Partition function of an Ising antiferromagnet on the Grötzsch graph

Spins σ = ±1 on sites a to k have H = −ΣJσσ′ over 20 bonds.
J = −1: ab, ad, ag, ai, bc, bf, bh, ce, cg, cj, de, df, dj, eh, ei, fk, gk, hk, ik, jk
Bound ln Z at kT = 2.

Bounds are rounded outwards (lower ones down, upper ones up), and the gaps between them come from the printed numbers.

As a trial state, keep only the tree ai, bf, bh, cj, de, dj, ei, gk, hk, ik. Correlations multiply along it, with t = tanh(1/2) = 0.4621, so the other bonds' J⟨σσ⟩ are: ab via ikh, −t⁴; ad via ie, t³; ag via ik, t³; bc via hkiedj, t⁷; ce via jd, t³; cg via jdeik, −t⁶; df via eikhb, −t⁶; eh via ik, t³; fk via bh, t³; jk via dei, −t⁴. Gibbs–Bogoliubov adds (5t³ − 2t⁴ − 2t⁶ + t⁷)/T to 11 ln 2 + 10 ln cosh(1/2), so ln Z ≥ 9.019. Retuning the tree's correlations gives 9.094, with ai moving most, to −0.65.

If a random tree contains each bond with probability ρ, then H is the mean of tree models with couplings J/ρ, and convexity bounds ln Z from above. With the two trees
ad, bc, bh, ce, cg, de, dj, fk, hk, ik
ab, ag, ai, bf, cj, df, eh, ei, gk, jk
equally likely, ln Z ≤ 11 ln 2 + 10 ln cosh(1) ≤ 11.963. Over all 38,642 spanning trees, ρ is the effective resistance: 66/139 on ab, ad, bc, ce, de; 69/139 on fk, gk, hk, ik, jk; 143/278 on ag, ai, bf, bh, cg, cj, df, dj, eh, ei. That gives 11.965.

Any n sites can hold Σρ ≤ n − 1, and within that limit the best ρ evens out |J|/ρ. The densest part is the whole graph, with Σ|J| = 20 for ten tree bonds. So ln Z ≤ 11 ln 2 + 10 ln cosh(1) ≤ 11.963, whatever the signs.

Splitting Z by the relative signs of some spins merges them into one, which feels the sum of their fields. Each line bounds one branch's ln Z with its own best ρ, after any constant ΣJσσ′/T among the merged spins.
a = f: field −2b − 2d − g − i − k; 10 ln 2 + 9 ln cosh(10/9) ≤ 11.6192
a = −f: field −g − i + k; 10 ln 2 + 9 ln cosh(8/9) ≤ 10.0986
a = f = k: field −2b − 2d − 2g − h − 2i − j; −1/2 + 9 ln 2 + 8 ln cosh(19/16) ≤ 10.4047
a = f = −k: field −2b − 2d + h + j; 1/2 + 9 ln 2 + 6 ln cosh(13/12) + 2 ln cosh(1/2) ≤ 9.9705
a = −f = k: field −2g − h − 2i − j; 1/2 + 9 ln 2 + 2 ln cosh(1) + 6 ln cosh(11/12) ≤ 9.8370
a = −f = −k: field h + j; −1/2 + 9 ln 2 + 6 ln cosh(3/4) + 2 ln cosh(1/2) ≤ 7.5282
a = f = k = b: field −c − 2d − 2g − 2h − 2i − j; −3/2 + 8 ln 2 + 7 ln cosh(17/14) ≤ 8.2846
a = f = k = −b: field c − 2d − 2g − 2i − j; 1/2 + 8 ln 2 + 6 ln cosh(7/6) + ln cosh(1/2) ≤ 9.5618
a = f = −k = b: field −c − 2d + j; −1/2 + 8 ln 2 + 4 ln cosh(1) + 3 ln cosh(1/2) ≤ 7.1407
a = f = −k = −b: field c − 2d + 2h + j; 3/2 + 8 ln 2 + 5 ln cosh(11/10) + 2 ln cosh(1/2) ≤ 9.8451
a = −f = k = b: field −c − 2g − 2h − 2i − j; 1/2 + 8 ln 2 + 5 ln cosh(11/10) + 2 ln cosh(1) ≤ 9.4725
a = −f = k = −b: field c − 2g − 2i − j; 1/2 + 8 ln 2 + 6 ln cosh(1) + ln cosh(1/2) ≤ 8.7680
a = −f = −k = b: field −c + j; −1/2 + 8 ln 2 + 4 ln cosh(3/4) + 3 ln cosh(1/2) ≤ 6.4386
a = −f = −k = −b: field c + 2h + j; −1/2 + 8 ln 2 + ln cosh(1) + 4 ln cosh(7/8) + 2 ln cosh(1/2) ≤ 7.0875
The table sums Z over these branches and those of further splits, giving each its own retuned tree for the lower bound. The spins are picked greedily for the upper bound, in an untimed search. Gaps are relative to ln Z − 11 ln 2, which by enumeration is 2.368.
spins merged | ln Z ≥ | ln Z ≤ | gap | time
af | 9.411 | 11.817 | 102% | 0.1 s
afk | 9.674 | 11.225 | 65% | 0.2 s
afkb | 9.803 | 10.995 | 50% | 0.3 s
afkbj | 9.893 | 10.494 | 25% | 0.4 s
afkbje | 9.978 | 10.156 | 7.5% | 0.4 s
afkbjec | 9.993 | 9.994 | 0.042% | 0.1 s

Of ten rings of 4 bonds, none is frustrated; of 31 rings of 5 bonds, all are frustrated. Enumeration gives the levels −12 (×10), −10 (×52), −8 (×90), −6 (×110), … and ln Z = 9.993. Bethe's choice ρ = 1 gives 10.027, which the bounds already show to be too high. At other temperatures, without branching, ln Z is bounded as follows.
T | tree ≥ | exact | reweighted ≤
8 | 7.70 | 7.78 | 7.94
4 | 7.95 | 8.26 | 8.83
1 | 13.83 | 14.95 | 20.88
1/2 | 25.44 | 26.40 | 40.70